Metropolis dynamics of the antiferromagnetic Ising chain

Each site of an infinite chain has a spin + or −. A configuration's weight has a factor 1/2 for each pair of equal neighbours. Each site flips at the rate min(1, new weight/old weight). Bound the generator's gap Δ in equilibrium.

All bounds are rounded outwards (lower ones down, upper ones up). The percentage width comes from the printed bounds, as does the percentage after “at least”, which is rounded down.

Minus the generator is H = Σhᵢ, where hᵢ flips site i (the dot), and is a projector times the sum g of its two rates:
context | + → − | − → + | g
+·+ | 1 | 1/4 | 5/4
+·− −·+ | 1 | 1 | 2
−·− | 1/4 | 1 | 5/4

Path coupling gives Δ ≥ κ if a one-site difference between two copies always heals faster, by κ, than it spreads. It spreads to a neighbour at the difference of that neighbour's two flip rates. The worst contexts, one for each net rate:
context | healing rate | spreading rates at offsets −1,1 | net
++·−− | 2 | 0, 0 | 2
++·++ | 5/4 | 0, 0 | 5/4
++·+− | 5/4 | 0, 3/4 | 1/2
+−·−+ | 5/4 | 3/4, 3/4 | −1/4
So it fails.

On 2 free sites (in parentheses) between fixed ones, the nonzero blocks of H are
+(++,+−,−+,−−)+ (and 1 more with this spectrum): [[8,−4,−4,0], [−1,5,0,−4], [−1,0,5,−4], [0,−4,−4,8]]/4, eigenvalues 0, 5/4, 2, 13/4
+(++,+−,−+,−−)− (and 1 more with this spectrum): [[8,−4,−4,0], [−4,8,0,−4], [−1,0,2,−1], [0,−4,−4,8]]/4, eigenvalues 0, 1, 2, 7/2

On 3 free sites, the nonzero blocks of H are
+(+++,++−,+−+,+−−,−++,−+−,−−+,−−−)+ (and 1 more with this spectrum): [[12,−4,−4,0,−4,0,0,0], [−1,9,0,−4,0,−4,0,0], [−1,0,9,−4,0,0,−4,0], [0,−4,−4,12,0,0,0,−4], [−1,0,0,0,9,−4,−4,0], [0,−1,0,0,−1,3,0,−1], [0,0,−4,0,−4,0,12,−4], [0,0,0,−4,0,−4,−4,12]]/4, characteristic polynomial x(4x² − 21x + 23)(64x⁵ − 912x⁴ + 4876x³ − 12159x² + 13933x − 5658), eigenvalues 0, 0.882, (21 − √73)/8, 2.19, 2.59, …
+(+++,++−,+−+,+−−,−++,−+−,−−+,−−−)− (and 1 more with this spectrum): [[12,−4,−4,0,−4,0,0,0], [−4,12,0,−4,0,−4,0,0], [−1,0,6,−1,0,0,−4,0], [0,−4,−4,12,0,0,0,−4], [−1,0,0,0,9,−4,−4,0], [0,−1,0,0,−4,6,0,−1], [0,0,−4,0,−4,0,9,−1], [0,0,0,−4,0,−4,−4,12]]/4, characteristic polynomial x(2x − 5)(4x² − 21x + 23)(8x⁴ − 94x³ + 379x² − 605x + 309), eigenvalues 0, 0.970, (21 − √73)/8, 2.23, 5/2, …

A short certificate, checked exactly, is M = {h₁,h₂} + ΣᵢΣ_P aᵢ(P) g(P) Pᵢ ≥ 0, where h = Σg(P) P, with one projector P for each context:
context | g | a₁, a₂ | g − Σa
+·+, −·− | 5/4 | 0.33, 0.34 | 0.58
+·−, −·+ | 2 | 0.7, 0.72 | 0.58
The anticommutators have total weight 1 at distance 1, as in H², and farther terms commute and have products ≥ 0. So the translates of M add up to at most H² − 0.58H, and Δ ≥ 0.58.

The transfer matrix on +, − is [[1,2], [2,1]]/2. From (2x + 1)(2x − 3) = 0 its top eigenvalue is 3/2, with eigenvector (1, 1). So P(++) = 1/6, P(+−) = 1/3, P(−+) = 1/3, P(−−) = 1/6.

Upper bounds. A test function Σₓe^(ikx)uₓ gives Δ ≤ f/S, its Dirichlet form over its variance, per site. Below, [w] is 1 where the string w occurs and 0 elsewhere. For u = spin at k = π, f sums probability × rate × |change|² over one direction of each move that contributes: +(−→+)+ 2/9 × 1/4 × 4; +(−→+)− 1/9 × 1 × 4; −(−→+) 1/6 × 1 × 4. S is the Fourier sum of the covariances at all distances. The best few distinct bounds from each length of string, with k the best multiple of π/2 or π/3 for each u:
u | mean | covariance at distance 0, 1, … | k | S | f | Δ ≤
spin | 0 | 1, −1/3, 1/9 | π | 2 | 4/3 | 2/3
[++] | 1/6 | 5/36, 1/36, −1/108 | π/2 | 7/45 | 1/3 | 15/7
[+−] | 1/3 | 2/9, −1/9, 1/27 | π | 5/9 | 5/9 | 1
[++−] | 1/9 | 8/81, −1/81, −1/81 | 2π/3 | 25/189 | 53/162 | 371/150
[+−+] | 2/9 | 14/81, −4/81, 4/81 | π | 34/81 | 53/162 | 53/68
[+−+−] | 4/27 | 92/729, −16/729, 32/729, −16/729 | π | 236/729 | 242/729 | 121/118
Optimizing u on 2, 3, 4, 7, 9 sites (2, 4, 8, 64, 256 parameters, 0.6 s) gives Δ ≤ 2/3, 0.6526, 0.65099, 0.65077, 0.65077 at k = π.

Lower bounds. Let εₘ be the least nonzero level of m consecutive terms with the worst fixed boundary. Terms more than 1 apart commute, so their products are ≥ 0, and ‖h‖ ≤ 2. Squaring the block and adding its translates, as Knabe did, then gives Δ ≥ (mεₘ − 2)/(m − 1). Gosset and Mozgunov's weights j(m + 1 − j) on the terms give (75/77)(ε₈ − 2/15) at m = 8. More flexibly, a semidefinite program makes Σᵢⱼhᵢhⱼ/(m − |i − j|) − γΣhᵢ/m + Y⊗1 − 1⊗Y ≥ 0 on the block, where Y acts on the excited states of m − 1 terms, within each class of strings that they connect. Over all translates Y cancels and only distant products are missing, so H² ≥ γH and Δ ≥ γ.
m | largest matrix | εₘ ≥ | that boundary | Knabe | Gosset–Mozgunov | unknowns in Y | γ | seconds
2 | 4 | 1 | +…− | none | none | 4 | 0.580 | 0.02
3 | 8 | 0.8820 | +…+ | 0.323 | 0.391 | 24 | 0.636 | 0.03
4 | 16 | 0.8147 | +…− | 0.4196 | 0.493 | 112 | 0.6479 | 0.04
5 | 32 | 0.7718 | +…+ | 0.464 | 0.531 | 480 | 0.65019 | 0.1
6 | 64 | 0.7428 | +…− | 0.491 | 0.548 | 1984 | 0.65064 | 3
7 | 128 | 0.7226 | +…+ | 0.5097 | 0.555 | – | not run | 0.04
8 | 256 | 0.7081 | +…− | 0.523 | 0.559 | – | not run | 0.2

What mattered at m = 6. Each version of that inequality is limited by a worst block state (uncertified), whose products at distance 0, 1, … add up to about the best γ, in units of its energy. With Y = 0 it has 6, 17, 27, 27, 17, 6% of its energy on successive terms (averaged over degenerate states), whereas Y forces equal shares.
version | % of its energy in the leading contexts | products by distance | γ
Y = 0 | +·−: 28, −·+: 28, +·+: 22, −·−: 22 | 1.667, −1.125, 0.021, 0.002, 0.0001, ≈0 | 0.565
no products beyond distance 1 | +·+: 25, −·−: 25, +·−: 25, −·+: 25 | 1.624, −1.006 | 0.618
full | +·−: 28, −·+: 28, +·+: 22, −·−: 22 | 1.672, −1.043, 0.019, 0.002, 0.0003, 0.0001 | 0.65064

So 0.65064 ≤ Δ ≤ 0.65077, a width of 0.020% of the upper bound. The level ε₈ exceeds Δ by at least 8.8%.